A Landau-level droplet of twelve bosons at L = 6 with Coulomb repulsion: bounds from pair numbers

Twelve bosons in the plane are restricted to one Landau level, with orbitals of angular momentum 0, 1, 2, … and total angular momentum L = 6, which leaves 11 states. A pair of relative angular momentum m (even) has the energy V_m = (2m − 1)!!/(2m)!!, which is 1/r in the lowest level, scaled. Bound the least interaction energy E.

After allowing for any numerical error, bounds are rounded outwards (lower ones down, upper ones up).

The energy is Σ V_m n_m, where n_m ≥ 0 is the mean number of pairs with that m, so conditions on the n_m bound it from below. The m of the 66 pairs sum to 12/2 times the part of L that isn't in the centre of mass, so Σ m n_m ≤ 12·6/2 = 36, a mean m ≤ 6/11. The optimum, on the convex hull of V_m, is n₀ = 48 and n₂ = 18, with V₀ = 1 and V₂ = 3/8, so E ≥ 48·1 + 18·(3/8) → 54.75.

The guiding-centre structure factor at wave number √x is a mean square. Averaged over directions, that says S(x) = 6 exp(x/2) + Σ n_m L_m(x) ≥ 0, with Laguerre's L_m. That optimum satisfies this at all 19 points tried, so nothing is gained.

From above, the best single configuration, in the orbitals 0¹⁰ 3² (exponents are occupations), has n₀, n₂, …, n₆ ≈ 50.31, 15.19, 0.19, 0.31 and, from all its unrounded n_m, E ≤ 56.13. Diagonalization gives 48.00, 18.00, 0, 0 and E ≤ 54.76. So the pair bound is already sharp, to within 10⁻⁶ before rounding.

For L = 3 to 8, the best of these methods, rerun at each L, put E in [60.37, 60.38], [58.50, 58.51], [56.62, 56.63], [54.75, 54.76], [52.87, 52.88], [51.00, 51.01]. So it falls strictly on reaching L = 4, 5, 6, 7 and 8, where the lowest state can't be a centre-of-mass excitation.